The valence population of B in triplet BAs from energy bounds alone

BAs has a bond of 1.85 Å, with z pointing from B to As. Ĥ is the Coulomb Hamiltonian of 8 electrons (30 more are frozen) in 8 orbitals: 7σ² 8σ² 4π³ 9σ¹ of Hartree–Fock (ROHF) in cc-pVTZ, and the 3 virtual combinations closest to the STO-3G space. Its rounded integrals define a finite-basis problem, not the continuum one. Energies are in mEh, with totals counted from E(ROHF) = −2258.809 Eh. The spin-averaged Fock levels are 7σ −795 (69% on As), 8σ −474 (71% on As), 4π −320/−186, 9σ −190 (90% on B), 5π 177/190 and 10σ 509 (51% on As). Percentages are uncertified weights of orbitals on atoms and, below, of vectors in excitations i → a of the ROHF determinant (only the largest are listed).

ψ is the lowest of 592 ³B₂ states (in C₂v), and A is the valence population of B, the number of electrons in its atomic orbitals. Operators are projected on these states. Atomic orbitals are the valence STO-3G functions, projected on the active orbitals and Löwdin-orthogonalized. Enclose ⟨A⟩ in ψ from the concavity of the lowest energy of Ĥ + λA, using a sharp floor under the second level and these trial states, found anew at each λ in fixed orbitals: configuration interaction truncated by excitation rank. Bounds are rounded outwards. Widths are taken from the printed bounds; other table entries, intermediate steps and diagnostics use unrounded values.

As exceptions, the worked example's bounds on ⟨A⟩, its δ, each λ* and ratios quoted in the text come from the printed numbers. The Ritz bound U is rounded up, and Temple's L down.

Shell by shell, ROHF gives 2×0.3128 (7σ) + 2×0.2911 (8σ) + 3×0.2887 (4π) + 0.9049 (9σ) ≈ 2.979. A's spectrum lies between A₋ = 1 and A₊ = 7. With ψ as a trial state, the lowest ³B₂ level of Ĥ + λ(A − 2.98) obeys E₀(λ) ≤ E₀(0) + λ(⟨A⟩ − 2.98). So ⟨A⟩ is enclosed by a Ritz bound U ≥ E₀(0) and Temple's L = E − σ²/(β − E) ≤ E₀(±λ), where E and σ are a trial state's mean energy and spread. β is the second level (at λ = 0, 56% 4π → 5π) rounded down, and is proved by an untimed Cholesky factorization after lifting the lowest state. λ is in mEh.

CISDT (288 functions) has U = −64.8. At λ = 100, L = −68.93 − 38.621²/(112 + 68.93) ≈ −77.2, so ⟨A⟩ ≥ 2.98 + (−77.2 + 64.8)/100 ≈ 2.85. At λ = −200, L = −131.69 − 64.423²/(19 + 131.69) ≈ −159.3, so ⟨A⟩ ≤ 2.98 + (−64.8 + 159.3)/200 ≈ 3.46.
λ | E | σ | β | L | ⟨A⟩
−500 | −413.2 | 68.7 | −268 | −445.8 | ≤ 3.75
−200 | −131.7 | 64.4 | 19 | −159.3 | ≤ 3.46
−100 | −85.5 | 67.8 | 72 | −114.7 | ≤ 3.48
−50 | −72.1 | 64.0 | 91 | −97.2 | ≤ 3.63
0 | −64.9 | 56.9 | 105 | −84.0 | –
20 | −63.8 | 53.4 | 108 | −80.4 | ≥ 2.20
50 | −63.9 | 47.8 | 111 | −77.0 | ≥ 2.73
100 | −68.9 | 38.6 | 112 | −77.2 | ≥ 2.85
200 | −96.4 | 32.1 | 101 | −101.7 | ≥ 2.79
500 | −307.8 | 56.7 | −32 | −319.5 | ≥ 2.47

Summed over excited states, the uncertified curvature −E₀″(0) is χ = 2×0.378²/315 (56% 4π → 5π) + 2×0.167²/337 (67% 8σ 9σ → 4π 5π) + 2×0.219²/530 (35% 9σ → 10σ) + 2×0.186²/725 (25% 8σ → 10σ) + … ≈ 0.00245. If the uncertainty δ = U − L(0) = 19.2 and χ stayed constant, ±λ would give a width of 2δ/λ + χλ, which is least, 0.61, at λ* = √(38.4/0.00245) ≈ 130. Of the actual 0.61, rounding aside, about 62% comes from curvature, 34% from the errors of L and the rest from the error of U. Upper bounds E cannot replace L: doing so at λ = ±5 would claim [3.0548, 3.0671], and miss the true 3.0719.

For each trial space, trying round λ in a range set by λ*, the excitation gap and A's spread, and with the width in units of 0.0930, the distance from ROHF's 2.9789 to the uncertified true 3.0719:
trial | dimension | ms each | δ | λ* | best λ tried | lower | upper | width
ROHF | 1 | <0.1 | 630 | 720 | 200, −100 | A₋ | A₊ | 65
CIS | 14 | 0.4 | 580 | 690 | ±500 | 1.9 | 5.2 | 35
CISD | 91 | 1 | 46 | 190 | 200, −100 | 2.4 | 3.7 | 14
CISDT | 288 | 6 | 19 | 130 | 100, −200 | 2.85 | 3.46 | 6.6
CISDTQ | 502 | 26 | 1.7 | 37 | ±50 | 2.96 | 3.16 | 2.2
CISDTQ5 | 582 | 39 | 0.0097 | 2.8 | ±2 | 3.064 | 3.080 | 0.17

From CISDT to CISDTQ5, δ shrinks 2000-fold and the width 38-fold. The ROHF value, 2.9789, is first excluded by CISDTQ5, and that proves that correlation in this space raises ⟨A⟩ by 0.085 to 0.102. The net charge on B, 3 − ⟨A⟩, lies in [−0.080, −0.064]. Of the uncertified shift, 0.0930, changes of occupation (chiefly 7σ −0.015, 8σ −0.042, 4π −0.087, 5π +0.116 and 10σ +0.026) supply 0.0552. The other 0.0378 is off-diagonal, A_pq times the density matrix, with its largest terms from 4π–5π (2×0.452×0.0683 ≈ 0.062), 7σ–10σ (2×0.364×(−0.0222) ≈ −0.016) and 9σ–10σ (2×0.194×(−0.0399) ≈ −0.015).

Varying B–As, with new orbitals, CISDTQ5 gives:
B–As | ROHF value | β − U | δ | λ | lower | upper
1.60 Å | 3.126 | 200 | 0.0094 | ±2 | 3.180 | 3.196
1.85 Å | 2.979 | 172 | 0.0097 | ±2 | 3.064 | 3.080
2.20 Å | 2.847 | 120 | 0.023 | ±5 | 2.951 | 2.973
2.50 Å | 2.773 | 93 | 0.023 | ±5 | 2.879 | 2.902
3.00 Å | 2.811 | 41 | 0.018 | ±5 | 2.873 | 2.892

So ⟨A⟩ falls at each step up to 2.50 Å.